Closing an energy window from both sides: 9 electrons in 7 orbitals of the radical anion of guanidine

CH₅N₃⁻, the radical anion of guanidine (SMILES NC(N)=N, with its heavy atoms numbered from the left). Bond lengths in Å: N1–C 1.48; C–N4 1.37; N4–H9 1.03. We keep 9 electrons in 7 localized ROHF/cc-pVDZ orbitals of the doublet, and freeze the other 24. Filled in the mean field: 1 = σ(N1–C), 2 = σ(N4–H9), 3 = sp(N4), 4 = π(C–N4). Half filled: 5 = π*(C–N4). Empty: 6 = σ*(N1–C), 7 = σ*(N4–H9).

H = Σ h_pq E_pq + ½ Σ (pq|rs)(E_pq E_rs − δ_qr E_ps), where E_pq = a_p†a_q + b_p†b_q, and a and b annihilate up and down electrons. Our bounds are for this finite model, defined by these rounded integrals, with h_pq = h_qp, (pq|rs) = (qp|rs) = (rs|pq) and all others zero. Repulsion integrals under 15 were replaced by their mean field. All energies are in millihartree.
h11 = −3315, h22 = −3828, h33 = −3732, h44 = −3454, h55 = −2758, h66 = −2489, h77 = −2890, h12 = 38, h13 = −21, h14 = −5, h15 = −2, h16 = 265, h17 = −24, h23 = −196, h24 = 17, h25 = 2, h26 = 34, h27 = −606, h34 = 18, h35 = 3, h36 = −11, h37 = −37, h45 = 291, h46 = 40, h56 = −79, h57 = 2, h67 = 29
(11|11) = 755, (11|22) = 226, (11|33) = 258, (11|44) = 318, (11|55) = 382, (11|66) = 652, (11|77) = 226, (22|22) = 735, (22|33) = 487, (22|44) = 456, (22|55) = 327, (22|66) = 263, (22|77) = 666, (33|33) = 727, (33|44) = 491, (33|55) = 346, (33|66) = 286, (33|77) = 501, (44|44) = 504, (44|55) = 401, (44|66) = 356, (44|77) = 444, (55|55) = 436, (55|66) = 409, (55|77) = 318, (66|66) = 642, (66|77) = 259, (77|77) = 659
(15|15) = 24, (16|16) = 154, (23|23) = 28, (24|24) = 29, (27|27) = 167, (34|34) = 47, (35|35) = 24, (37|37) = 39, (45|45) = 109, (47|47) = 17, (56|56) = 26
(11|15) = −27, (11|16) = 43, (11|17) = 24, (11|26) = 25, (11|27) = 34, (11|36) = −16, (11|37) = −20, (11|45) = 75, (11|56) = −49, (22|16) = −35, (22|23) = 28, (22|26) = −41, (22|27) = 41, (22|37) = 49, (22|45) = −110, (22|56) = 29, (22|67) = −16, (33|16) = −30, (33|23) = 27, (33|26) = −22, (33|27) = 139, (33|36) = 42, (33|45) = −130, (33|46) = −24, (33|56) = 27, (33|67) = −24, (44|16) = −56, (44|27) = 102, (44|45) = −60, (44|56) = 24, (55|15) = 29, (55|16) = −65, (55|27) = 57, (55|45) = 48, (66|15) = −15, (66|17) = 17, (66|26) = 24, (66|27) = 40, (66|36) = −16, (66|37) = −18, (66|45) = 77, (66|56) = −24, (77|16) = −32, (77|23) = 19, (77|26) = −37, (77|27) = 35, (77|36) = 15, (77|37) = 37, (77|45) = −108, (77|46) = −15, (77|56) = 27, (77|67) = −17
(15|16) = −30, (16|45) = −24, (16|56) = −21, (23|27) = 20, (23|37) = 25, (23|45) = −16, (24|25) = −18, (24|34) = 16, (24|47) = 17, (26|45) = 16, (27|45) = −41, (27|67) = −18, (34|35) = −32, (36|45) = −16, (45|46) = 15, (45|56) = −15

We want a narrow window on the energy E of the lowest doublet. Is the lower bound or the trial state more at fault? The variational 2-RDM (two-electron reduced density matrix) lower bound, or bootstrap, is a semidefinite program. Its unknowns are the one- and two-body moments (expectation values), and it minimizes ⟨H⟩ under conditions that the true state meets. The moments that it finds, the minimizer, need not be those of any state. They can be taken real, and averaged over spin rotations. For an open shell, averaging over rotations makes the program smaller but the bound weaker. We start with the sum rules ⟨N⟩ = 9, ⟨E_pq N⟩ = 9⟨E_pq⟩ and ⟨S²⟩ = ¾, and with ⟨O†O⟩ ≥ 0 for every O that removes two electrons (the P condition), adds two (Q) or moves one (G). At each step we try further conditions, going on to larger ones, up to a limit, if none gains much. We shortlist them by their results, and from that list keep the cheapest that gains at least half as much as the best. We then try some larger trial states, and take the smallest that would gain more than that condition did. As if full CI were out of reach, we allow at most 416 coefficients.

For orbital 1, say, α1 = a1†a1, β1 = b1†b1, α1′ = 1 − α1, n1 = E11, m1 = 2 − n1, S1 is its spin, and z1, s1 and d1 project on zero, single and double occupation. A configuration lists the number of electrons in each orbital. The upper bound comes from a cheap configuration-interaction (CI) trial state, here CI in the configurations 2222100, 2022102, 0222120, 2121201, 1221210, 2202102, 0222210, 2221110 and 2211210, at −17235.992. Its main configurations, with their weights rounded down, are 2222100 98.2%, 2022102 0.79%, 0222120 0.56%, 2121201 0.16%, 2221110 0.05%, 1221210 0.05%. We start from the minimizer's likeliest configuration, and add others, now and later, in order of their gains in perturbation theory. Numbers are computed in floating point unless they are called proved. Proved bounds are rounded outwards. Unproved energies and gains can be off by 1 in their last digit, as we round them so that they add up. Working uses the printed numbers, an expectation value given without working uses the unrounded moments, and a 0 may be a small number rounded.

Step 1. P, Q and G give −17241.681, which leaves a gap of 5.689. We show a few of the moments, rounded, in units of 10⁻⁵. We mostly pick ones that differ a lot from the trial state's, or that a test below depends on.
moment | meaning | trial state | minimizer
d7 | σ*(N4–H9) doubly occupied | 836 | 1100
m1n7 | holes in σ(N1–C) times electrons in σ*(N4–H9) | 0 | 2093
m2n7 | holes in σ(N4–H9) times electrons in σ*(N4–H9) | 3343 | 3944
m4n7 | holes in π(C–N4) times electrons in σ*(N4–H9) | 163 | 1369
n6n7 | electrons in σ*(N1–C) times electrons in σ*(N4–H9) | 0 | 2170
S2·S7 | spin correlation of σ(N4–H9) and σ*(N4–H9) | −122 | −113
E62E54 | electrons from σ(N4–H9) to σ*(N1–C) and from π(C–N4) to π*(C–N4) | 0 | −8342
Against the trial state, the minimizer changes the terms of H that move no electrons by +8.37. Among the others, it saves most on moving two electrons from σ(N4–H9) and π(C–N4) to π*(C–N4) and σ*(N1–C) (−2.67), then a pair from σ(N1–C) to σ*(N1–C) (−1.94), then a pair from σ(N4–H9) to σ*(N4–H9) (−1.92).

Erdahl's T1 condition is ⟨O†O + OO†⟩ ≥ 0 for any sum O of products of three annihilators. The three-body terms cancel. T2 is like T1, but for products of a creator followed by two annihilators. The negative eigenvalues of the whole T1 matrix, over spin orbitals, add up to −7911 in those units, with most weight on products of the orbitals 156 (13%), 247 (12%), 177 (7%) and 167 (6%). Those of T2 add up to −48105, led by 7†26 (4%), 2†17 (4%), 1†46 (3%) and 4†16 (3%).

To find the numbered tests, we scan thousands of simple inequalities at the minimizer, and pick a few that it breaks, favouring short ones with a large estimated gain.

(1) X = α2′ + α3′ + α4′ − α7 takes integer values, so X(X − 1) ≥ 0.
⟨½X(X − 1)⟩ = ⟨α7 + α2′α3′ + α2′α4′ − α2′α7 + α3′α4′ − α3′α7 − α4′α7⟩ = 1163 + 18 + 218 − 1024 + 31 − 110 − 350 = −54, which is impossible. The trial state gives 7.5.

(2) The spin of σ(N4–H9) can couple to σ*(N4–H9) only while that holds one electron, and S2·S7 is −¾ in a singlet and ¼ in a triplet. So S2·S7 ≥ −¾ s7.
⟨¾ s7 + S2·S7⟩ = ¾(127) + (−113) = −17.75, which is impossible. The trial state gives 0.

T2′ extends T2 by letting each of its two squares add its own single annihilators, on any of the same orbitals, to O. Braces limit O to some orbitals. Three sets in braces give the orbitals for each of O's three factors. Doublet or quartet limits O to that spin. We can ask that a few orbitals have a positive reduced density matrix, with only the electron numbers and spins that the other orbitals can complete. Its higher moments are new unknowns, shared with any other condition on those orbitals.
A condition's cost is its number of Lagrange multipliers: one for an equation or inequality, and r(r + 1)/2 for each spin block with r rows, which makes 3724 for P, Q and G. Its least eigenvalue is that of its matrix at the current minimizer, in the moments' units, with a row for each distinct product of operators. Its gain is the rise in the bound when we add it and solve again. A density matrix has a row for each allowed state. Higher moments are chosen to make the least eigenvalue as large as possible, even where kept conditions share them.
To search for good orbitals for a type of condition, we estimate the gains of many choices, solve with up to three of the most promising, and list the best. Other candidates may just take the orbitals of a numbered test. In all we solve with 14 conditions, and list 7.
condition | cost | least eigenvalue | gain
(1) alone | 1 | – | 0.060
density matrix of {2,7} | 15 | −3.7 | 0.021
(2) for every choice of orbitals | 42 | – | 0.012
density matrix of {2,6,7} | 104 | −32 | 0.832
T2 on {2,6,7}†{7}{2,3,7} | 141 | −132 | 0.209
quartet T1 on {2,3,4,5,6,7} | 210 | −139 | 0.257
T2′ on {2,3,6,7}†{7}{2,7} | 220 | −154 | 0.256
We keep the density matrix of {2,6,7}, and the gap falls to 4.857.

We can also lower the upper bound. The trial state has 13 coefficients, one for each spin-adapted configuration, and we try some with more.
trial state | coefficients | fall in energy
the same CI with 1222020, 2121210, 2112102 and 0022122 added | 19 | 1.216
CI with a fixed number of electrons in each group of orbitals (2 in {1,6}, 2 in {2,7}, 2 in {3}, 3 in {4,5}) | 34 | −1.845
multireference CISD (up to two electrons moved from 2222100 or 2022102) | 221 | 1.791
CI with at most three singly occupied orbitals | 385 | 1.838
We move to the same CI with 1222020, 2121210, 2112102 and 0022122 added, at −17237.208, and the gap falls to 3.641.

Step 2. The unit is now 10⁻⁴.
moment | meaning | trial state | minimizer
s5 | π*(C–N4) singly occupied | 9967 | 9915
z1 | σ(N1–C) empty | 61 | 68
m4n7 | holes in π(C–N4) times electrons in σ*(N4–H9) | 16 | 112
S5·S7 | spin correlation of π*(C–N4) and σ*(N4–H9) | 0 | 13
E61² | a pair from σ(N1–C) to σ*(N1–C) | −1510 | −1568

The negative eigenvalues of T1 add up to −467, led by 156 (19%), 247 (12%), 167 (8%) and 257 (8%). Those of T2 add up to −2676, led by 6†56 (4%), 4†16 (3%), 6†46 (3%) and 2†16 (3%).

(3) Let T = S4 + S5, the spin of π(C–N4) and π*(C–N4), and R = S − T. They must couple to spin ½, so T·S = ½(S² + T² − R²) is 0 if T² = 0, and otherwise has these ranges: T² = ¾, −¼ to ¾; T² = 2, −½ to 1. So T² − T·S ≥ 0.
⟨T·R⟩ = ⟨S1·S4 + S2·S4 + S3·S4 + S4·S6 + S4·S7 + S1·S5 + S2·S5 + S3·S5 + S5·S6 + S5·S7⟩ = 1 + (−2) + 1 + 1 + (−2) + 10 + (−3) + 0 + 3 + 13 = 22
With T·S = T² + T·R, ⟨T² − T·S⟩ = ⟨−T·R⟩ = −22, which is impossible. The trial state gives 2.2.

(4) W = S1·S6 − S1·S5 vanishes unless σ(N1–C) has an unpaired electron. If only orbital 6 has one too, W ≥ −¾, and if only 5 has, W ≥ −¼. If both have, W is 0 in the quartet and ±½√3 in the doublets. So, rounding down, W ≥ −⅞ s1.
⟨⅞ s1 + S1·S6 − S1·S5⟩ = ⅞(7) + (−5) − 10 ≈ −8.9, which is impossible. The trial state gives 2.8. Mixing in 8.9/11.7 ≈ 76% of the trial state would repair it, so alone it can close at most that much of the gap.

We solve with 11 conditions, and list 5.
condition | cost | least eigenvalue | gain
(3) alone | 1 | – | 0.100
(4) alone | 1 | – | 0.014
T1 on {1,5,6} | 37 | −12 | 0.071
density matrix of {1,5,6} | 104 | −1.6 | 0.497
quartet T1 on {2,3,4,5,6,7} | 210 | −6.6 | 0.077
We keep the density matrix of {1,5,6}, and the gap falls to 3.144.

trial state | coefficients | fall in energy
the same CI with 2220102 and 2220210 added | 21 | 0.238
the same CI with 2220102, 2220210, 2221200, 1222110, 0121221, 2021112, 2022111 and 2222010 added | 31 | 0.410
CISD (up to two electrons moved from 2222100) | 141 | 0.301
CISDT (up to three electrons moved from 2222100) | 345 | 0.359
The condition gained more, so the trial state stays.

Step 3.
moment | meaning | trial state | minimizer
m1n7 | holes in σ(N1–C) times electrons in σ*(N4–H9) | 2 | 90
m2n7 | holes in σ(N4–H9) times electrons in σ*(N4–H9) | 356 | 388
n6n7 | electrons in σ*(N1–C) times electrons in σ*(N4–H9) | 2 | 96
S5·S7 | spin correlation of π*(C–N4) and σ*(N4–H9) | 0 | 18
E74² | a pair from π(C–N4) to σ*(N4–H9) | 0 | −518
Against the trial state, the minimizer changes the terms of H that move no electrons by +5.42. Among the others, it saves most on moving a pair from π(C–N4) to σ*(N4–H9) (−0.88), then two electrons from π(C–N4) to π*(C–N4) and σ*(N1–C) (−0.84), then a pair from σ(N4–H9) to σ*(N4–H9) (−0.77).

The negative eigenvalues of T1 add up to −389, led by 156 (17%), 257 (12%), 247 (9%) and 556 (7%). Those of T2 add up to −2248, led by 6†56 (3%), 7†57 (3%), 7†27 (3%) and 2†16 (3%).

(5) X = α2′ + α3′ + β6 − α7 takes integer values, so X(X − 1) ≥ 0.
⟨½X(X − 1)⟩ = ⟨α7 + α2′α3′ + α2′β6 − α2′α7 + α3′β6 − α3′α7 − β6α7⟩ = 119 + 2 + 7 − 101 + 3 − 13 − 24 = −7, which is impossible. The trial state gives 0.

(6) While π*(C–N4) holds one electron, the other orbitals have spin 0 or 1, to make ½ in all. Then S5·S = ½(S² + S5² − (S − S5)²) is ¾ or −¼. So S5·S ≤ ¾ s5.
⟨S5·S⟩ = ⟨¾ s5 + S1·S5 + S2·S5 + S3·S5 + S4·S5 + S5·S6 + S5·S7⟩ = ¾(9930) + (−1) + 9 + 1 + (−11) + (−7) + 18 = 7456.5
⟨¾ s5 − S5·S⟩ = ¾(9930) − 7456.5 = −9, which is impossible. The trial state gives 5.5. So alone it can close at most 9/14.5 ≈ 62% of the gap.

We solve with 11 conditions, and list 6.
condition | cost | least eigenvalue | gain
(3) alone | 1 | – | 0.103
(6) alone | 1 | – | 0.012
(6) for every choice of orbitals | 7 | – | 0.022
T2′ on {2,4,5}†{2}{5,7} | 231 | −18 | 0.067
density matrix of {2,3,6,7} | 847 | −0.27 | 0.557
T1 on {1,3,4,5,6} | 875 | −14 | 0.273
We keep the density matrix of {2,3,6,7}, and the gap falls to 2.587.

trial state | coefficients | fall in energy
the same CI with 2220102, 2220210, 2221200 and 1222110 added | 24 | 0.331
the same CI with 2220102, 2220210, 2221200, 1222110, 0121221, 2021112, 2022111 and 2222010 added | 31 | 0.410
CI with at most one singly occupied orbital | 105 | −3.928
multireference CISD (up to two electrons moved from 2222100 or 2022102) | 221 | 0.575
We move to multireference CISD (up to two electrons moved from 2222100 or 2022102), at −17237.783, and the gap falls to 2.012.

Step 4.
moment | meaning | trial state | minimizer
d7 | σ*(N4–H9) doubly occupied | 92 | 106
m4n7 | holes in π(C–N4) times electrons in σ*(N4–H9) | 21 | 93
n6n7 | electrons in σ*(N1–C) times electrons in σ*(N4–H9) | 3 | 58
S5·S7 | spin correlation of π*(C–N4) and σ*(N4–H9) | 0 | 21
E74² | a pair from π(C–N4) to σ*(N4–H9) | −178 | −596

The negative eigenvalues of T1 add up to −293, led by 156 (18%), 257 (15%), 146 (9%) and 477 (7%). Those of T2 add up to −1666, led by 4†45 (5%), 6†56 (4%), 7†57 (4%) and 2†16 (3%).

(7) W = S2·S7 − 3 S5·S7 vanishes unless σ*(N4–H9) has an unpaired electron. If only orbital 2 has one too, W ≥ −¾, and if only 5 has, W ≥ −¾. If both have, W is −½ in the quartet and ½ ± ½√13 in the doublets. So, rounding down, W ≥ −(11/8) s7.
⟨(11/8) s7 + S2·S7 − 3 S5·S7⟩ = (11/8)(24) + (−13) − 3(21) = −43, which is impossible. The trial state gives 11.4.

We solve with 16 conditions, and list 9.
condition | cost | least eigenvalue | gain
density matrix of {2,5,7} | 104 | −2.2 | 0.128
quartet T1 | 630 | −7.0 | 0.041
T1 on {1,3,4,5,6} | 875 | −13 | 0.201
T2′ on {2,4,7}†{2,7}{2,4,5,7} | 1110 | −25 | 0.153
T2 on {2,4,5,7}†{2,7}{4,5,7} | 1200 | −26 | 0.154
density matrices of {1,4,5,6} and {2,4,5,7} | 1694 | −0.82 | 1.024
T1 on {2,3,4,5,6,7} | 2695 | −24 | 0.318
T2 on {2,4,5}†{1,2,4}{4,5,6,7} | 2976 | −21 | 0.256
T2′ on {2,4,5}†{2,4,6}{1,4,6,7} | 3006 | −17 | 0.232
We keep the density matrices of {1,4,5,6} and {2,4,5,7}, and the gap falls to 0.988.

trial state | coefficients | fall in energy
the same CI with 0121221, 0202122 and 0112122 added | 226 | 0.048
the same CI with 0121221, 0202122, 0112122, 2111211, 0220122, 2120211, 1121121 and 1220220 added | 240 | 0.056
multireference CISD (up to two electrons moved from 2222100, 2022102 or 0222120) | 296 | 0.056
CI with at most three singly occupied orbitals | 385 | 0.047
The condition gained more, so the trial state stays.

We stop here, at our limit of four steps.

These four additions cost 2749. Leaving out each addition in turn would lose 0.000, 0.000, 0.436 and 1.024. So the density matrix of {2,6,7}, for one, could now be dropped. For comparison, with the last trial state, P, Q and G would leave 1.783 with all of T1 at a cost of 6958, or 0.123 with all of T2′ at a cost of 74781.

For the member of the multiplet with Sz = S, which S₊ annihilates, instead of the average over rotations, P, Q and G alone would cost 10675 and leave an energy gap of 2.244.

For the conditions that we kept, the Lagrange multipliers write H as a constant plus terms with nonnegative expectation values (a sum-of-squares certificate, too long to print). Rounding them and the trial state, checking in exact arithmetic and rounding the result outwards proves −17238.772 ≤ E ≤ −17237.783.
Evaluating the certificate in the trial state shows where the remaining gap is, rounded so as to add up: 0.070 in P, 0.130 in Q, 0.347 in G, 0.002 in the density matrix of {2,6,7}, 0.003 in the density matrix of {1,5,6}, 0.119 in the density matrix of {2,3,6,7} and 0.317 in the density matrices of {1,4,5,6} and {2,4,5,7}. Full CI, which is affordable here, gives −17237.851, so 0.068 of the gap is the trial state's own error.